Uncertainty principles compared for a three-term power-law potential in three dimensions

(a) A particle in three dimensions has H = −∇² + V with V = r³/2 + r² + 4/r² (ħ²/2m = 1). E₀ is its lowest energy with angular momentum ℓ = 1. Find which inequalities for the kinetic energy T bound E₀, and how well.
(b) As in (a), with V = r³/2 + 2r² + 4/r².
(c) As in (a), with V = r³/2 + 9r² + 4/r².

Bounds are rounded outwards (lower ones down, upper ones up). Gaps and percentages come from the rounded numbers as printed.

(a) Writing ψ = rYf(r), with Y a spherical harmonic, makes f a radial function in 5 dimensions, with ∇²f = f″ + 4f′/r and weight r⁴.

The radial field r^q has divergence (q + 4)r^(q − 1), so Cauchy–Schwarz gives 4T⟨r^(2q)⟩ ≥ (q + 4)²⟨r^(q − 1)⟩². The power means ⟨r^k⟩^(1/k) grow with k.

Hardy, q = −1. T ≥ (9/4)⟨1/r²⟩, so H ≥ U = r³/2 + r² + 25/(4r²), and
  r²(U − 259/40) = r⁵/2 + r⁴ − 259r²/40 + 25/4 = (r − 4/3)²(r³/2 + 7r²/3 + 16r/3 + 2285/744) + (2209/4185)(r − 115/94)² ≥ 0
gives E₀ ≥ 259/40 = 6.475.

Coulomb, q = 0. With s = 1/⟨1/r⟩, T ≥ 4/s², while ⟨r³⟩ ≥ s³, ⟨r²⟩ ≥ s² and ⟨1/r²⟩ ≥ 1/s². So ⟨H⟩ ≥ F = s³/2 + s² + 8/s², and
  s²(F − 37/5) = s⁵/2 + s⁴ − 37s²/5 + 8 = (s − 7/5)²(s³/2 + 12s²/5 + 287s/50 + 1859/500) + (1/4)(s − 42/25)² + 89/12500 ≥ 0
gives E₀ ≥ 37/5 = 7.4.

Heisenberg, q = 1. With s = √⟨r²⟩, T ≥ 25/(4s²), while ⟨r³⟩ ≥ s³, ⟨r²⟩ = s² and ⟨1/r²⟩ ≥ 1/s². So ⟨H⟩ ≥ F = s³/2 + s² + 41/(4s²), and
  s²(F − 339/40) = s⁵/2 + s⁴ − 339s²/40 + 41/4 = (s − 3/2)²(s³/2 + 5s²/2 + 51s/8 + 111/64) + (1053/320)(s − 25/18)² ≥ 0
gives E₀ ≥ 339/40 = 8.475.

Upper bound. The mean energy of any trial state is at least E₀. The state f = r e^(−a²r²/2) has ⟨rⁿ⁺²⟩/⟨rⁿ⟩ = (n + 7)/(2a²) and ⟨r⟩ = 16/(5√π·a), and kinetic energy 19a²/10. So ⟨H⟩ = 19a²/10 + 32/(5√π·a³) + 7/(2a²) + 8a²/5, which has a minimum near a = 1.23, and a = 5/4 gives E₀ ≤ 95/32 + 2048/(625√π) + 56/25 + 5/2 < 9.558.

So 8.475 ≤ E₀ ≤ 9.558, a gap of 24% of the height above the bottom of the well (4.46). Numerically (uncertified) E₀ ≈ 9.5434. On the same scale the lower bounds 6.475, 7.400 and 8.475 miss it by 69%, 48% and 24%, and the upper by 0.33%.

(b) Hardy, q = −1. T ≥ (9/4)⟨1/r²⟩, so H ≥ U = r³/2 + 2r² + 25/(4r²), and
  r²(U − 121/15) = r⁵/2 + 2r⁴ − 121r²/15 + 25/4 = (r − 6/5)²(r³/2 + 16r²/5 + 174r/25 + 761/375) + 2(r − 161/125)² + 617/62500 ≥ 0
gives E₀ ≥ 121/15 > 8.0666.

Coulomb, q = 0. With s = 1/⟨1/r⟩, T ≥ 4/s², while ⟨r³⟩ ≥ s³, ⟨r²⟩ ≥ s² and ⟨1/r²⟩ ≥ 1/s². So ⟨H⟩ ≥ F = s³/2 + 2s² + 8/s², and
  s²(F − 55/6) = s⁵/2 + 2s⁴ − 55s²/6 + 8 = s(s − 5/4)²(s²/2 + 13s/4 + 235/32) + (395/96)(s − 3525/2528)² + 1/2588672 ≥ 0
gives E₀ ≥ 55/6 > 9.1666.

Heisenberg, q = 1. With s = √⟨r²⟩, T ≥ 25/(4s²), while ⟨r³⟩ ≥ s³, ⟨r²⟩ = s² and ⟨1/r²⟩ ≥ 1/s². So ⟨H⟩ ≥ F = s³/2 + 2s² + 41/(4s²), and
  s²(F − 157/15) = s⁵/2 + 2s⁴ − 157s²/15 + 41/4 = s(s − 4/3)²(s²/2 + 10s/3 + 8) + (667/135)(s − 960/667)² + 121/8004 ≥ 0
gives E₀ ≥ 157/15 > 10.4666.

Upper bound. The state f = r e^(−a²r²/2) has ⟨rⁿ⁺²⟩/⟨rⁿ⟩ = (n + 7)/(2a²) and ⟨r⟩ = 16/(5√π·a), and kinetic energy 19a²/10. So ⟨H⟩ = 19a²/10 + 32/(5√π·a³) + 7/a² + 8a²/5, which has a minimum near a = 1.33, and a = 4/3 gives E₀ ≤ 152/45 + 27/(10√π) + 63/16 + 128/45 < 11.6831.

So 10.4666 ≤ E₀ ≤ 11.6831, a gap of 23% of the height above the bottom of the well (5.29). Numerically (uncertified) E₀ ≈ 11.68024. On the same scale the lower bounds 8.0666, 9.1666 and 10.4666 miss it by 68%, 48% and 23%, and the upper by 0.054%.

(c) Hardy, q = −1. T ≥ (9/4)⟨1/r²⟩, so H ≥ U = r³/2 + 9r² + 25/(4r²), and
  r²(U − 61/4) = r⁵/2 + 9r⁴ − 61r²/4 + 25/4 = r(r − 9/10)²(r²/2 + 99r/10 + 3483/200) + (4039/500)(r − 7/8)² + 607r/20000 + 2089/32000 ≥ 0
gives E₀ ≥ 61/4 = 15.25.

Coulomb, q = 0. With s = 1/⟨1/r⟩, T ≥ 4/s², while ⟨r³⟩ ≥ s³, ⟨r²⟩ ≥ s² and ⟨1/r²⟩ ≥ 1/s². So ⟨H⟩ ≥ F = s³/2 + 9s² + 8/s², and
  s²(F − 139/8) = s⁵/2 + 9s⁴ − 139s²/8 + 8 = (s − 19/20)²(s³/2 + 199s²/20 + 14763s/800 + 34329/4000) + (1/8)(s − 7/5)² + 113s/64000 + 15231/1600000 ≥ 0
gives E₀ ≥ 139/8 = 17.375.

Heisenberg, q = 1. With s = √⟨r²⟩, T ≥ 25/(4s²), while ⟨r³⟩ ≥ s³, ⟨r²⟩ = s² and ⟨1/r²⟩ ≥ 1/s². So ⟨H⟩ ≥ F = s³/2 + 9s² + 41/(4s²), and
  s²(F − 59/3) = s⁵/2 + 9s⁴ − 59s²/3 + 41/4 = (s − 1)²(s³/2 + 10s² + 39s/2 + 29/4) + (25/12)(s − 6/5)² ≥ 0
gives E₀ ≥ 59/3 > 19.6666.

Upper bound. The state f = r e^(−a²r²/2) has ⟨rⁿ⁺²⟩/⟨rⁿ⟩ = (n + 7)/(2a²) and ⟨r⟩ = 16/(5√π·a), and kinetic energy 19a²/10. So ⟨H⟩ = 19a²/10 + 32/(5√π·a³) + 63/(2a²) + 8a²/5, which has a minimum near a = 1.77, and a = 7/4 gives E₀ ≤ 931/160 + 2048/(1715√π) + 72/7 + 49/10 < 21.6783.

So 19.6666 ≤ E₀ ≤ 21.6783, a gap of 21% of the height above the bottom of the well (9.40). Numerically (uncertified) E₀ ≈ 21.67049. On the same scale the lower bounds 15.2500, 17.3750 and 19.6666 miss it by 68%, 46% and 21%, and the upper by 0.083%.